Two-electron density-matrix bounds for singlet CH₃B, (8e, 9o)

The model geometry, chosen for the singlet, is C3v, with these bond lengths in Å: B–C 1.54; each C–H 1.10. Angle: H1–C–H2 109°. H is the Coulomb Hamiltonian of 8 electrons in the 9 natural orbitals of a ¹A′ CASSCF/def2-SVP solution, with 3 inner orbitals (3 a′) kept full. This finite model is defined by its integrals in double precision, and its lower bounds say nothing about the continuum.

Orbitals (Cs labels; main atomic weights):
1 (a′): σ(C–H); H 1s 46%, C 2s 27%
2 (a′): σ(C–H1); C 2p 55%, H1 1s 28%
3 (a″): σ(C–H2, C–H3); C 2p 55%, H2/H3 1s 42%
4 (a′): on B; B 2s 69%, B 2p 30%
5 (a′), 6 (a″): B 2p
7 (a′): σ*(C–H); H 1s 50%, C 2s 32%
8 (a′): σ*(C–H1); C 2p 39%, H1 1s 35%
9 (a″): σ*(C–H2, C–H3); H2/H3 1s 52%, C 2p 39%

The determinant Φ with occupations |222200000⟩ lies at −64.1380 hartree. E is H's lowest singlet eigenvalue, in millihartree (mEh) from there, and −E will be called the correlation energy. How closely does each positivity condition bound E, and what does it forbid?

Energy bounds are rounded outwards (lower ones down, upper ones up). The gaps and percentages that follow come from the printed numbers, and are rounded down where marked ≥.

⟨H⟩ is linear in the one- and two-electron density matrices (the moments), so its minimum under conditions that every state obeys is a lower bound, here certified in interval arithmetic. The minimizing moments are called the optimum. With annihilators a, occupations n = a†a and their total N, ⟨B†B⟩ ≥ 0 for any linear combination B of monomials aa (D), a†a† (Q) or a†a (G). For aaa (T1) or a†aa (T2), the three-electron terms cancel in ⟨B†B + BB†⟩ ≥ 0. The moments are spin-invariant, and obey the sum rules ⟨X(N − 8)⟩ = ⟨XS_z⟩ = 0 for X = 1 or a†a. So the 8 electrons form 10 singlet and 18 triplet pairs, and the 10 holes 15 and 30. The 918 distinct moments fill blocks of these sizes.
operators | A′ | A″
D, Q, spin 0 | 27 | 18
D, Q, spin 1 | 18 | 18
G, spin 0 | 45 | 36
G, spin 1 | 45 | 36
T1, spin 1/2 | 124 | 116
T1, spin 3/2 | 38 | 46
T2, spin 1/2 | 378 | 351
T2, spin 3/2 | 162 | 162

H couples Φ by V = 94 mEh to a function with occupations |222020000⟩ that lies Δ = 429 above it, so those two alone reach about Δ/2 − √(V² + Δ²/4) = −20. Full CI (2,688 ¹A′ functions) gives a state Ψ with the leading weights |222200000⟩ 0.905, |222020000⟩ 0.033, |222002000⟩ 0.033, |112200110⟩ 0.0045, |121200101⟩ 0.0045, |202200020⟩ 0.0036 and occupations 1.982, 1.980, 1.980, 1.863, 0.069, 0.069, 0.020, 0.019, 0.019. Ψ proves E ≤ −92.3582 and is numerically exact, so a lower bound's gap to that is its own slack. Among cheaper upper bounds, CISD (123 functions) gives −86.7, CISDT (545 functions) gives −87.0 and CISDTQ (1,401 functions) gives −92.235.

In the ladder, Pauli caps each spin orbital at one electron. An eigenvalue is the least value of a condition's mean square over B with coefficients of norm 1, and the last column has those below −10⁻⁵ of the next two conditions, at each optimum.
conditions | E ≥ | gap | gap over −E | seconds | eigenvalues
D | −2993 | 2900.6418 | 3141% | 0.4 | Q −3.0, G −12
D+Pauli | −1970 | 1877.6418 | 2033% | 0.5 | Q −1.0, G −4.5
DQ | −543 | 450.6418 | 488% | 0.6 | G −1.5, T1 −0.46
DG | −103.52 | 11.1618 | 12% | 0.7 | Q −0.022, T1 −0.017
DQG | −101.16 | 8.8018 | 9.5% | 0.8 | T1 −0.0087, T2 −0.021
DQG+T1 | −94.355 | 1.9968 | 2.2% | 2.6 | T2 −0.0083
DQG+T2 | −92.5540 | 0.1958 | 0.21% | 15 | T1 −0.00002
DQG+T1+T2 | −92.5514 | 0.1932 | 0.21% | 14 | –

D alone lets orbital 4 [on B] hold 3.95 electrons, and Pauli closes 35% of the D gap.

The D+Pauli optimum violates Q, for example on orbital 4 [on B]. For B = a†₄↑a†₄↓, B†B = (1−n₄↑)(1−n₄↓) = 1 − n₄↑ − n₄↓ + n₄↑n₄↓ has the mean 0.068 in Ψ, but −0.996 in that optimum. In all, Q closes 76% of the D+Pauli gap. Imposing this inequality alone gives E ≥ −1769, or 14% of the gain from Q.

The DQ optimum violates G, for example on orbitals 1 [σ(C–H)] and 6 [B 2p]. For B = a†₁↑a₆↓, B†B = (1−n₁↑)n₆↓ = n₆↓ − n₁↑n₆↓ has the rounded mean 0.000 in Ψ, but −0.125 in that optimum. In all, G closes 98% of the DQ gap. Imposing this inequality alone gains next to nothing. All of G on these 2 orbitals gains next to nothing.

The DG optimum violates Q, for example on orbitals 2 [σ(C–H1)] and 8 [σ*(C–H1)]. Take B₁ = a†₈↑a†₈↓ and B₂ = a†₂↑a†₂↓.
rounded mean of | Ψ | DG
B₁†B₁ = (1−n₈↑)(1−n₈↓) = 1 − n₈↑ − n₈↓ + n₈↑n₈↓ | 0.9860 | 0.9861
B₂†B₂ = (1−n₂↑)(1−n₂↓) = 1 − n₂↑ − n₂↓ + n₂↑n₂↓ | 0.0053 | 0.0037
B₁†B₂ = a₈↓a₈↑a†₂↑a†₂↓ = a†₂↑a†₂↓a₈↓a₈↑ | −0.0625 | −0.0779
In the last column the cross term's size exceeds the Cauchy–Schwarz limit √(0.9861×0.0037) = 0.0604. For B = B₁ + 10B₂, ⟨B†B⟩ = 0.9861 + 100×0.0037 − 20×0.0779 = −0.2019, against 0.2660 in Ψ. In all, Q closes 21% of the DG gap. Imposing this 2×2 block alone gives E ≥ −103.47, or 2.1% of the gain from Q. All of Q on these 2 orbitals gives E ≥ −103.46, or 2.5% of that gain.

The DQG optimum violates T1, for example on orbitals 4 [on B], 5, 6 [B 2p] and 7 [σ*(C–H)]. Take B₁ = a₇↑a₅↓a₅↑, B₂ = a₇↑a₆↓a₆↑ and B₃ = a₇↑a₄↓a₄↑ (braces are anticommutators).
rounded mean of | Ψ | DQG
{B₁†, B₁} = n₅↑n₅↓n₇↑ + (1−n₅↑)(1−n₅↓)(1−n₇↑) = 1 − n₅↑ − n₅↓ − n₇↑ + n₅↑n₅↓ + n₅↑n₇↑ + n₅↓n₇↑ | 0.956 | 0.965
{B₂†, B₂} = n₆↑n₆↓n₇↑ + (1−n₆↑)(1−n₆↓)(1−n₇↑) | 0.956 | 0.965
{B₃†, B₃} = n₄↑n₄↓n₇↑ + (1−n₄↑)(1−n₄↓)(1−n₇↑) | 0.077 | 0.056
{B₁†, B₂} = [n₇↑ + (1−n₇↑)]a†₅↑a†₅↓a₆↓a₆↑ = a†₅↑a†₅↓a₆↓a₆↑ | 0.034 | 0.033
{B₁†, B₃} = [n₇↑ + (1−n₇↑)]a†₅↑a†₅↓a₄↓a₄↑ = a†₅↑a†₅↓a₄↓a₄↑ | −0.178 | −0.178
{B₂†, B₃} = [n₇↑ + (1−n₇↑)]a†₆↑a†₆↓a₄↓a₄↑ = a†₆↑a†₆↓a₄↓a₄↑ | −0.178 | −0.178
For B = B₁ + B₂ + 5B₃, the last column gives ⟨B†B + BB†⟩ = 0.965 + 0.965 + 25×0.056 + 2×0.033 − 10×0.178 − 10×0.178 = −0.164, against 0.345 in Ψ. In all, T1 closes 77% of the DQG gap. Imposing this 3×3 block alone gives E ≥ −101.14, or 0.3% of the gain from T1. All of T1 on these 4 orbitals gives E ≥ −100.72, or 6.5% of that gain.

The DQG optimum violates T2, for example on orbitals 2 [σ(C–H1)], 4 [on B] and 5 [B 2p]. Take B₁ = a†₅↓a₄↑a₂↑ and B₂ = a†₄↓a₅↑a₂↑.
rounded mean of | Ψ | DQG
{B₁†, B₁} = n₂↑n₄↑(1−n₅↓) + (1−n₂↑)(1−n₄↑)n₅↓ = n₅↓ + n₂↑n₄↑ − n₂↑n₅↓ − n₄↑n₅↓ | 0.922 | 0.938
{B₂†, B₂} = n₂↑(1−n₄↓)n₅↑ + (1−n₂↑)n₄↓(1−n₅↑) | 0.043 | 0.028
{B₁†, B₂} = −[n₂↑ + (1−n₂↑)]a†₄↑a†₄↓a₅↓a₅↑ = −a†₄↑a†₄↓a₅↓a₅↑ | 0.178 | 0.178
In the last column the cross term's size exceeds the Cauchy–Schwarz limit √(0.938×0.028) = 0.162. For B = B₁ − 5B₂, ⟨B†B + BB†⟩ = 0.938 + 25×0.028 − 10×0.178 = −0.142, against 0.217 in Ψ. In all, T2 closes 98% of the DQG gap. Imposing this 2×2 block alone gives E ≥ −101.01, or 1.7% of the gain from T2. All of T2 on these 3 orbitals gives E ≥ −100.86, or 3.5% of that gain.

The DQG+T1 optimum violates T2, for example on orbitals 4 [on B] and 7 [σ*(C–H)]. For B = a†₄↓a₇↑a₄↑, {B†, B} = n₄↑(1−n₄↓)n₇↑ + (1−n₄↑)n₄↓(1−n₇↑) = n₄↓ − n₄↑n₄↓ + n₄↑n₇↑ − n₄↓n₇↑ has the mean 0.0001 in Ψ, but −0.0003 in that optimum. In all, T2 closes 90% of the DQG+T1 gap. Imposing this inequality alone gives E ≥ −94.353, or 0.1% of the gain from T2. All of T2 on these 2 orbitals gives E ≥ −94.353, or 0.1% of that gain.

The optima's moments, here and above, are uncertified. In this selection, n with no arrow counts both spins.
rounded mean of | Ψ | DQG+T1+T2 | DQG+T1 | DQG | DQ
n₁ | 1.982 | 1.982 | 1.982 | 1.978 | 1.701
n₂, n₃ | 1.980 | 1.979 | 1.978 | 1.975 | 1.332
n₄ | 1.863 | 1.863 | 1.862 | 1.863 | 1.001
n₅, n₆ | 0.069 | 0.069 | 0.070 | 0.071 | 0.886
n₇ | 0.020 | 0.020 | 0.022 | 0.023 | 0.298
n₈, n₉ | 0.019 | 0.019 | 0.020 | 0.023 | 0.282
a†₅↑a†₅↓a₄↓a₄↑ | −0.178 | −0.178 | −0.178 | −0.178 | 0.000
a†₈↑a†₈↓a₂↓a₂↑ | −0.062 | −0.063 | −0.064 | −0.070 | −0.089
a†₇↑a†₇↓a₁↓a₁↑ | −0.053 | −0.053 | −0.055 | −0.063 | −0.125

So −92.5514 ≤ E ≤ −92.3582. CISD provably holds at least 86.7/101.16 ≥ 85.7% of the correlation energy by DQG, and 86.7/92.5514 ≥ 93.6% by DQG+T1+T2.